A Delsarte–Yudin test of an eigenspace embedding of the point graph of a generalized hexagon of order (2, 2) with all antipodes as a ground state of exp(−4r²) on S²⁶

N = 126 classical particles lie on the unit sphere in ℝ²⁷, and r is the chord between two. The energy E sums exp(−4r²) over all 7875 pairs, and E₀ is its minimum. The candidate is the vertices of the point graph of a generalized hexagon of order (2, 2), which is distance-regular with intersection array {6, 4, 4; 1, 1, 3}, projected on the eigenspace −1 of its adjacency matrix and normalized, together with their negatives.

Bounds are rounded outwards (lower ones down, upper ones up). Unlike other decimals, differences from a bound (also as percentages) use its printed value, and shares of the slack are rounded so that they add up.

A vertex has 6, 24, 32 others at graph distances 1, 2, 3. The eigenvalue equation for the inner products t_i at distance i reads 6t₁ = −1, 1 + t₁ + 4t₂ = −t₁, t₁ + t₂ + 4t₃ = −t₂, so they are −1/6, −1/6, 1/8. Their squares sum to 7/3 over all vertices, which confirms the dimension 63/(7/3) = 27. The negatives repeat each count with the opposite sign.

With t = x·y = 1 − r²/2, a pair has f(t) = exp(8t − 8). The zonal polynomials of S²⁶ are P₁ = t, P₂ = (27t² − 1)/26, P₃ = (29t³ − 3t)/26, P₄ = (899t⁴ − 174t² + 3)/728, … Decimals are calculated from unrounded values, and then rounded.
t | partners n | f | P₂ | P₃ | P₄
−1 | 1 | 1.12535×10⁻⁷ | 1 | −1 | 1
−1/6 | 30 | 8.84270×10⁻⁵ | −1/104 | 79/5616 | −211/134784
−1/8 | 32 | 0.00012341 | −37/1664 | 163/13312 | 293/425984
1/8 | 32 | 0.000911882 | −37/1664 | −163/13312 | 293/425984
1/6 | 30 | 0.00127263 | −1/104 | −79/5616 | −211/134784
So E/N = ½ Σ n f = 0.0369806. The candidate's structure factors S_k = 1 + Σ n P_k are S₁ = 0, S₂ = 0, S₃ = 0, S₄ = 350455/179712, so it's a 3-design. Any configuration's S_k are sums of squares, and for h = Σ c_k P_k,
2E/N = 126c₀ − h(1) + Σ n (f − h) + Σ_(k≥1) c_k S_k.
A bound needs h ≤ f and c₁, c₂, … ≥ 0.

In an ideal 3-design, the 125 partners would have Σt = −1, Σt² = 11/3, Σt³ = −1. Gauss quadrature puts them at the roots of 147t² + 39t − 4, that is at −0.3443, 0.079, with weights 25.7, 99.3. Let h touch f nearby. The divided differences of f at −1/3, −1/3, 1/10, 1/10 are
order 0: 2.33091×10⁻⁵, 2.33091×10⁻⁵, 0.000746586, 0.000746586
order 1: 0.000186473, 0.0016691, 0.00597269
order 2: 0.00342145, 0.00993135
order 3: 0.0150229
Newton's products expand as
t + 1/3 = 1/3 + P₁
(t + 1/3)² = 4/27 + (2/3) P₁ + (26/27) P₂
(t + 1/3)²(t − 1/10) = 4/405 + (193/1305) P₁ + (221/405) P₂ + (26/29) P₃
So h = 0.000740722 + 0.00468921 P₁ + 0.0114924 P₂ + 0.0134688 P₃. The slack f − h = (t + 1/3)²(t − 1/10)² f⁽⁴⁾(ξ)/24 is nonnegative, like every derivative of f. Hence E₀/N ≥ (126c₀ − h(1))/2 ≈ (126 × 0.000740722 − 0.0303911)/2, and
0.03146 ≤ E₀/N ≤ 0.03699.

These bounds differ by 0.00553, which is 19% of the 0.0286 saved over random positions. Of the slack, 53.7% comes from t = −1, 13.7% from t = −1/6, 17.3% from t = −1/8, 1.6% from t = 1/8 and 13.7% from t = 1/6. The candidate is not a ground state: numerical descent reaches a verified E/N ≤ 0.03308, which is below the candidate's E/N by 0.00390, or 71% of the gap. So 0.03146 ≤ E₀/N ≤ 0.03308.

Lower degrees give 0.019 (degree 1, contacts at −0.008) and 0.024 (degree 2, contacts at −1, 0.022).